Ising diamond chain, with J₁, J₂, J₃, J₄, J₅ and h

Each cell of an infinite diamond chain has spins a, b and c, each ±1. A prime marks a spin of the previous cell. The energy is the sum over cells of w = J₁bc + J₂(ab + ac′) + J₃(ac + ab′) + J₄aa′ + J₅(bc′ + cb′) − h(a + b + c). Bound the least energy per cell, E₀, over all sequences, for (J₁, J₂, J₃, J₄, J₅, h) = (1, −3, 2, −2, 1, 1), (4, 8, 5, 7, 2, 1) and (3, −4, 5, 5, 4, 8).

A sequence is a walk v → v′ on 8 states, the last cell, and w(x) is the cost of appending x. For any function u, u(v′) − u(v) telescopes, so E₀ ≥ min [w + u(v′) − u(v)] over all steps. Any cycle's mean cost is an upper bound, and the best u reaches the minimum mean cycle.

For (1, −3, 2, −2, 1, 1), no step is cheaper than appending ++− to +−+, so E₀ ≥ −1 − 6 − 4 − 2 + 2 − 1 = −12. Howard's policy iteration chooses one step p from each state, at first the cheapest. It keeps the best cycle, reroutes the states that miss it, and solves u(v) = w − (cycle mean) + u(v′) along p. The next round takes the steps of least w + u(v′). The table gives each round's p, after rerouting, and its u.

v | w(+++) | w(++−) | w(+−+) | w(+−−) | w(−++) | w(−+−) | w(−−+) | w(−−−) | p₁ | u₁ | p₂ | u₂
+++ | −4 | −10 | 0 | −2 | 6 | 8 | −2 | 4 | ++− | −4 | ++− | 0
++− | 0 | −6 | 8 | 6 | −2 | 0 | −6 | 0 | ++− | 0 | −−+ | 8/3
+−+ | −10 | −12 | −6 | −4 | 8 | 14 | 0 | 10 | ++− | −6 | +++ | −8/3
+−− | −6 | −8 | 2 | 4 | 0 | 6 | −4 | 6 | ++− | −2 | +++ | 4/3
−++ | 0 | −6 | 4 | 2 | 2 | 4 | −6 | 0 | ++− | 0 | −−+ | 8/3
−+− | 4 | −2 | 12 | 10 | −6 | −4 | −10 | −4 | −−+ | −6 | −−+ | −4/3
−−+ | −6 | −8 | −2 | 0 | 4 | 10 | −4 | 6 | ++− | −2 | +++ | 4/3
−−− | −2 | −4 | 6 | 8 | −4 | 2 | −8 | 2 | −−+ | −4 | −−+ | 2/3

Gaps are relative to the full range of the energy per cell, from the minimum to the maximum mean cycle, 61/3.
Round 1: repeating (++−) gives E₀ ≤ −6. A worst step, ++− → −−+, gives E₀ ≥ −6 − 2 = −8, a gap of 9.8%.
Round 2: repeating (++− −−+ +++) gives E₀ ≤ −22/3. Take u = u₂. Then no excess Δ = w + u(v′) − u(v) + 22/3 is negative:

v | u | Δ(+++) | Δ(++−) | Δ(+−+) | Δ(+−−) | Δ(−++) | Δ(−+−) | Δ(−−+) | Δ(−−−)
+++ | 0 | 10/3 | 0 | 14/3 | 20/3 | 16 | 14 | 20/3 | 12
++− | 8/3 | 14/3 | 4/3 | 10 | 12 | 16/3 | 10/3 | 0 | 16/3
+−+ | −8/3 | 0 | 2/3 | 4/3 | 22/3 | 62/3 | 68/3 | 34/3 | 62/3
+−− | 4/3 | 0 | 2/3 | 16/3 | 34/3 | 26/3 | 32/3 | 10/3 | 38/3
−++ | 8/3 | 14/3 | 4/3 | 6 | 8 | 28/3 | 22/3 | 0 | 16/3
−+− | −4/3 | 38/3 | 28/3 | 18 | 20 | 16/3 | 10/3 | 0 | 16/3
−−+ | 4/3 | 0 | 2/3 | 4/3 | 22/3 | 38/3 | 44/3 | 10/3 | 38/3
−−− | 2/3 | 14/3 | 16/3 | 10 | 16 | 16/3 | 22/3 | 0 | 28/3

Δ vanishes along −−+ → +++ → ++− → −−+, which repeats (+++ ++− −−+), so E₀ = (6J₂ + 2J₅ − J₁ − 2J₃ − J₄ − 3h)/3 = −22/3. No other cycle ties. A cheapest fault, …(+++ ++− −−+) ++− −−+ (+++ ++− −−+)…, pays 2/3 on −−+ → ++−. Now vary h ≥ 0 alone. As E₀ is concave, certificates at the crossings and limits (not shown) prove the whole table.

a ground state | E₀ | range
(++− −−+) | −7 | 0 ≤ h ≤ 2/3
(+++ ++− −−+) | (−19 − 3h)/3 | 2/3 ≤ h ≤ 8/3
(+++) | −1 − 3h | h ≥ 8/3

For (4, 8, 5, 7, 2, 1), no step is cheaper than appending +−+ to −−−, so E₀ ≥ −4 − 16 − 7 − 1 = −28.

v | w(+++) | w(++−) | w(+−+) | w(+−−) | w(−++) | w(−+−) | w(−−+) | w(−−−) | p₁ | u₁ | p₂ | u₂ | p₃ | u₃ | p₄ | u₄
+++ | 38 | 18 | 12 | 8 | −26 | −26 | −20 | −4 | −++ | −14 | −+− | −14 | −+− | −12 | −+− | −10
++− | 18 | −2 | 0 | −4 | −14 | −14 | 0 | 16 | −++ | −2 | −+− | −2 | −+− | 0 | −+− | 2
+−+ | 24 | 12 | −2 | 2 | −20 | −12 | −14 | 10 | −++ | −8 | −+− | 0 | −++ | −3 | −++ | 0
+−− | 4 | −8 | −14 | −10 | −8 | 0 | 6 | 30 | +−+ | −10 | +−+ | 2/3 | +−+ | −2 | +−+ | 2
−++ | 24 | 4 | −2 | −6 | −12 | −12 | −6 | 10 | −++ | 0 | −+− | 0 | −+− | 2 | −+− | 4
−+− | 4 | −16 | −14 | −18 | 0 | 0 | 14 | 30 | +−− | −16 | +−− | −8/3 | ++− | −1 | +−− | 0
−−+ | 10 | −2 | −16 | −12 | −6 | 2 | 0 | 24 | +−+ | −12 | +−+ | −4/3 | +−+ | −4 | +−+ | 0
−−− | −10 | −22 | −28 | −24 | 6 | 14 | 20 | 44 | +−+ | −24 | +−+ | −40/3 | +−+ | −16 | +−+ | −12

Gaps are relative to the full range, 60.
Round 1: repeating (−++) gives E₀ ≤ −12. A worst step, +++ → −+−, gives E₀ ≥ −26 − 16 + 14 = −28, a gap of 27%.
Round 2: repeating (−+− +−− +−+) gives E₀ ≤ −44/3. The worst step, +−+ → −++, gives E₀ ≥ −20, a gap of 8.9%.
Round 3: repeating (−+− ++−) gives E₀ ≤ −15. The worst step, −+− → +−−, gives E₀ ≥ −18 − 2 + 1 = −19, a gap of 6.7%.
Round 4: repeating (−++ −+− +−− +−+) gives E₀ ≤ −16. Take u = u₄. Then no excess Δ = w + u(v′) − u(v) + 16 is negative:

v | u | Δ(+++) | Δ(++−) | Δ(+−+) | Δ(+−−) | Δ(−++) | Δ(−+−) | Δ(−−+) | Δ(−−−)
+++ | −10 | 54 | 46 | 38 | 36 | 4 | 0 | 6 | 10
++− | 2 | 22 | 14 | 14 | 12 | 4 | 0 | 14 | 18
+−+ | 0 | 30 | 30 | 14 | 20 | 0 | 4 | 2 | 14
+−− | 2 | 8 | 8 | 0 | 6 | 10 | 14 | 20 | 32
−++ | 4 | 26 | 18 | 10 | 8 | 4 | 0 | 6 | 10
−+− | 0 | 10 | 2 | 2 | 0 | 20 | 16 | 30 | 34
−−+ | 0 | 16 | 16 | 0 | 6 | 14 | 18 | 16 | 28
−−− | −12 | 8 | 8 | 0 | 6 | 38 | 42 | 48 | 60

Δ vanishes along +−− → +−+ → −++ → −+− → +−−, which repeats (+−+ −++ −+− +−−), so E₀ = −2J₂ = −16. No other cycle ties. A cheapest fault, …(+−+ −++ −+− +−−) +−+ −++ −+− ++− −+− +−− (+−+ −++ −+− +−−)…, pays 2 on −+− → ++−. Now vary h ≥ 0 alone.

a ground state | E₀ | range
(+−+ −++ −+− +−−) | −16 | 0 ≤ h ≤ 3
(+−+ −++ −+−) | (−45 − h)/3 | 3 ≤ h ≤ 6
(−++) | −11 − h | 6 ≤ h ≤ 12
(+++ −++) | 1 − 2h | 12 ≤ h ≤ 40
(+++) | 41 − 3h | h ≥ 40

For (3, −4, 5, 5, 4, 8), no step is cheaper than appending +++ to −−+, so E₀ ≥ 3 − 8 − 5 − 24 = −34.

v | w(+++) | w(++−) | w(+−+) | w(+−−) | w(−++) | w(−+−) | w(−−+) | w(−−−) | p₁ | u₁ | p₂ | u₂
+++ | −6 | −14 | 4 | 8 | −4 | 8 | −10 | 14 | ++− | 8 | ++− | 8
++− | −6 | −14 | 20 | 24 | −20 | −8 | −10 | 14 | −++ | 0 | −++ | 0
+−+ | −24 | −16 | −14 | 6 | −2 | 26 | −8 | 32 | +++ | 6 | +++ | 6
+−− | −24 | −16 | 2 | 22 | −18 | 10 | −8 | 32 | +++ | 6 | −++ | 2
−++ | −16 | −24 | −6 | −2 | 6 | 18 | 0 | 24 | ++− | −2 | ++− | −2
−+− | −16 | −24 | 10 | 14 | −10 | 2 | 0 | 24 | ++− | −2 | ++− | −2
−−+ | −34 | −26 | −24 | −4 | 8 | 36 | 2 | 42 | +++ | −4 | +++ | −4
−−− | −34 | −26 | −8 | 12 | −8 | 20 | 2 | 42 | +++ | −4 | +++ | −4

Gaps are relative to the full range, 64.
Round 1: repeating (−++ ++−) gives E₀ ≤ −22. The worst step, +−− → −++, gives E₀ ≥ −18 − 2 − 6 = −26, a gap of 6.3%.
Round 2: repeating (−++ ++−) gives E₀ ≤ −22. Take u = u₂. Then no excess Δ = w + u(v′) − u(v) + 22 is negative:

v | u | Δ(+++) | Δ(++−) | Δ(+−+) | Δ(+−−) | Δ(−++) | Δ(−+−) | Δ(−−+) | Δ(−−−)
+++ | 8 | 16 | 0 | 24 | 24 | 8 | 20 | 0 | 24
++− | 0 | 24 | 8 | 48 | 48 | 0 | 12 | 8 | 32
+−+ | 6 | 0 | 0 | 8 | 24 | 12 | 40 | 4 | 44
+−− | 2 | 4 | 4 | 28 | 44 | 0 | 28 | 8 | 48
−++ | −2 | 16 | 0 | 24 | 24 | 28 | 40 | 20 | 44
−+− | −2 | 16 | 0 | 40 | 40 | 12 | 24 | 20 | 44
−−+ | −4 | 0 | 0 | 8 | 24 | 32 | 60 | 24 | 64
−−− | −4 | 0 | 0 | 24 | 40 | 16 | 44 | 24 | 64

Δ vanishes along −−+ → +++ → −−+, which repeats (+++ −−+), so E₀ = J₂ − J₃ − J₄ − h = −22. The only other such cycle, (++− −++), shares no state with it, so there is no residual entropy. Now vary J₂ alone.

a ground state | E₀ | range
(+++ ++− −−+) | (6J₂ − 34)/3 | J₂ ≤ −20/3
(+++ −−+) | J₂ − 18 | −20/3 ≤ J₂ ≤ 2
(++− −+−) | −16 | 2 ≤ J₂ ≤ 5
(+++ −++ +−−) | (−38 − 2J₂)/3 | 5 ≤ J₂ ≤ 8
(−++) | −2 − 2J₂ | J₂ ≥ 8